What does it cost to align the spins of Eu²⁶⁺?

Eu²⁶⁺ (rubidium-like europium) has 37 electrons and a fixed nucleus, with H = Σᵢ(−½∇ᵢ² − 63/rᵢ) + W (continuum, nonrelativistic, atomic units), where W sums 1/rᵢⱼ over 666 pairs. Bound the lowest energy E(S) at total spin S = 1/2, 7/2, 11/2, 17/2, 23/2, 27/2, 29/2, 35/2 and 37/2, and compare it with the ground state's, E₀.

Bounds, including those on the percentage cost of full polarization, are rounded outwards (lower ones down, upper ones up). Gaps and percentages come from the printed numbers.

The Hartree–Fock determinant [Kr] 4d ²D gives E₀ ≤ −10107. A multiplet of spin S or more has a component with 37/2 + S electrons up and 37/2 − S down, which fill levels separately. Without W, shell n holds n² of each at −1984.5/n²:

S | up, by shell | down, by shell | Σ 1/(2n²) | E(S) ≥
1/2 | 1 + 4 + 9 + 5 | 1 + 4 + 9 + 4 | 105/32 | −13024
7/2 | 1 + 4 + 9 + 8 | 1 + 4 + 9 + 1 | 105/32 | −13024
11/2 | 1 + 4 + 9 + 10 | 1 + 4 + 8 | 469/144 | −12927
17/2 | 1 + 4 + 9 + 13 | 1 + 4 + 5 | 917/288 | −12638
23/2 | 1 + 4 + 9 + 16 | 1 + 4 + 2 | 28/9 | −12348
27/2 | 1 + 4 + 9 + 16 + 2 | 1 + 4 | 76/25 | −12066
29/2 | 1 + 4 + 9 + 16 + 3 | 1 + 3 | 587/200 | −11650
35/2 | 1 + 4 + 9 + 16 + 6 | 1 | 131/50 | −10399
37/2 | 1 + 4 + 9 + 16 + 7 | 0 | 107/50 | −8494

This already excludes S = 37/2 for the ground state. Smearing the 37 electrons to Gaussians of width s lowers their repulsion, and their difference from a screening charge (charges q shaped like exp(−r²/a²)) has a positive Coulomb energy. Dropping that square gives Onsager's inequality W ≥ Σᵢu(rᵢ) − D, with u(r) = maxₛ[Σq erf(r/√(a² + s²))/r − 1/(√(2π)s)] and D = ΣΣqq′/√(π(a² + a′²)). That leaves independent electrons, whose lowest levels we add up. In −½∇² − 63/r + u with no condition on the spin, (q, a) = (1.7, 0.023), (5.8, 0.066), (16.9, 0.18), (12.6, 0.45) gives D ≤ 2672.68 and, per electron, the lower bounds 1s² −1725.58, 2s² −304.68, 2p⁶ −292.53, 3s² −92.24, 3p⁶ −86.72, 3d¹⁰ −76.29, 4s² −39.81, 4p⁶ −37.49, 4d −33.31, so E₀ ≥ −7621.27 − 2672.68 ≥ −10294.

Refitting the screening for each S, and taking a determinant of that spin, brackets each excitation energy:

S | determinant | E(S) ≤ | E(S) ≥ | E(S) − E₀
1/2 | [Kr] 4d | −10107 | −10294 | 0 to 187
7/2 | [Ar] 3d¹⁰ 4s² 4p³ 4d⁴ | −10095 | −10282 | 0 to 199
11/2 | [Ar] 3d⁹ 4s 4p³ 4d⁵ 4f | −10044 | −10227 | 0 to 250
17/2 | [Ar] 3d⁶ 4s 4p³ 4d⁵ 4f⁴ | −9902 | −10075 | 32 to 392
23/2 | [Ne] 3s² 3p⁴ 3d⁵ 4s 4p³ 4d⁵ 4f⁷ | −9734 | −9896 | 211 to 560
27/2 | [Ne] 3s 3p³ 3d⁵ 4s 4p³ 4d⁵ 4f⁷ 5s 5p | −9592 | −9744 | 363 to 702
29/2 | 1s² 2s² 2p⁵ 3s 3p³ 3d⁵ 4s 4p³ 4d⁵ 4f⁷ 5s 5p² | −9308 | −9451 | 656 to 986
35/2 | 1s² 2s 2p³ 3s 3p³ 3d⁵ 4s 4p³ 4d⁵ 4f⁷ 5s 5p³ 5d² | −8408 | −8520 | 1587 to 1886
37/2 | 1s 2s 2p³ 3s 3p³ 3d⁵ 4s 4p³ 4d⁵ 4f⁷ 5s 5p³ 5d³ | −6651 | −6740 | 3367 to 3643

Here are the certificates for four of these rows. For S = 11/2, (q, a) = (1.7, 0.023), (6, 0.068), (15.9, 0.18), (13.4, 0.45) and D ≤ 2621.13 (the unrounded sum of self-energies near 50.1, 211, 560, 159 and cross terms near 160, 168, 57.0, 559, 199, 496). For S = 17/2, (q, a) = (1.7, 0.023), (6.2, 0.068), (13.1, 0.18), (15.9, 0.44) and D ≤ 2479.13 (the unrounded sum of self-energies near 50.1, 226, 380, 229 and cross terms near 166, 138, 69.2, 476, 250, 494). For S = 29/2, (q, a) = (2, 0.025), (6.3, 0.077), (10.7, 0.2), (17.8, 0.49) and D ≤ 2149.21 (the unrounded sum of self-energies near 63.8, 206, 228, 258 and cross terms near 176, 120, 81.9, 355, 255, 406). For S = 37/2, (q, a) = (1.9, 0.039), (6.2, 0.11), (16.7, 0.3), (12.1, 0.67) and D ≤ 1706.20 (the unrounded sum of self-energies near 36.9, 139, 371, 87.2 and cross terms near 114, 118, 38.7, 366, 125, 311). Lower bounds on the filled levels:

subshell | S = 11/2 | S = 17/2 | S = 29/2 | S = 37/2
1s | 1↑ 1↓ −1728.97 | 1↑ 1↓ −1736.09 | 1↑ 1↓ −1758.34 | 1↑ −1814.71
2s | 1↑ 1↓ −306.87 | 1↑ 1↓ −313.38 | 1↑ 1↓ −329.30 | 1↑ −356.19
2p | 3↑ 3↓ −294.90 | 3↑ 3↓ −301.63 | 3↑ 2↓ −318.80 | 3↑ −349.84
3s | 1↑ 1↓ −93.38 | 1↑ 1↓ −96.80 | 1↑ −105.05 | 1↑ −115.72
3p | 3↑ 3↓ −87.94 | 3↑ 3↓ −91.57 | 3↑ −100.35 | 3↑ −112.14
3d | 5↑ 4↓ −77.65 | 5↑ 1↓ −81.92 | 5↑ −91.87 | 5↑ −105.05
4s | 1↑ −40.17 | 1↑ −41.27 | 1↑ −44.41 | 1↑ −48.55
4p | 3↑ −37.86 | 3↑ −38.99 | 3↑ −42.24 | 3↑ −46.65
4d | 5↑ −33.69 | 5↑ −34.90 | 5↑ −38.37 | 5↑ −42.98
4f | 1↑ −28.64 | 4↑ −29.86 | 7↑ −33.48 | 7↑ −37.83
5s | empty | empty | 1↑ −23.82 | 1↑ −25.44
5p | empty | empty | 2↑ −22.79 | 3↑ −24.48
5d | empty | empty | empty | 3↑ −22.68

So E(11/2) ≥ −7605.17 − 2621.13 ≥ −10227, E(17/2) ≥ −7595.44 − 2479.13 ≥ −10075, E(29/2) ≥ −7301.47 − 2149.21 ≥ −9451 and E(37/2) ≥ −5032.94 − 1706.20 ≥ −6740. As −10075 > −10107, every ground state of Eu²⁶⁺ has S ≤ 15/2. S = 11/2 is not excluded: its determinant is 63 above the best one, but its gap is 183. Between neighbouring rows the bounds prove E(17/2) < E(23/2), E(27/2) < E(29/2), E(29/2) < E(35/2) and E(35/2) < E(37/2).

Each gap, split by evaluating the steps in the determinant, against its exchange energy X (uncertified):

S | gap | smearing loss | dropped square | the rest | X | gap/X
1/2 | 187 | 82 | 103 | 2 | 199 | 0.94
7/2 | 187 | 82 | 102 | 3 | 201 | 0.93
11/2 | 183 | 80 | 101 | 2 | 200 | 0.92
17/2 | 173 | 75 | 96 | 2 | 195 | 0.89
23/2 | 162 | 70 | 90 | 2 | 194 | 0.84
27/2 | 152 | 65 | 85 | 2 | 192 | 0.79
29/2 | 143 | 61 | 81 | 1 | 186 | 0.77
35/2 | 112 | 46 | 64 | 2 | 174 | 0.64
37/2 | 89 | 33 | 55 | 1 | 159 | 0.56

From S = 1/2 to 37/2 the antiparallel pairs, which no Fermi hole keeps apart, go from 342 to 0, and the smearing loss from 41% to 21% of X. Full polarization costs between 33.3% and 35.4% of the total binding energy.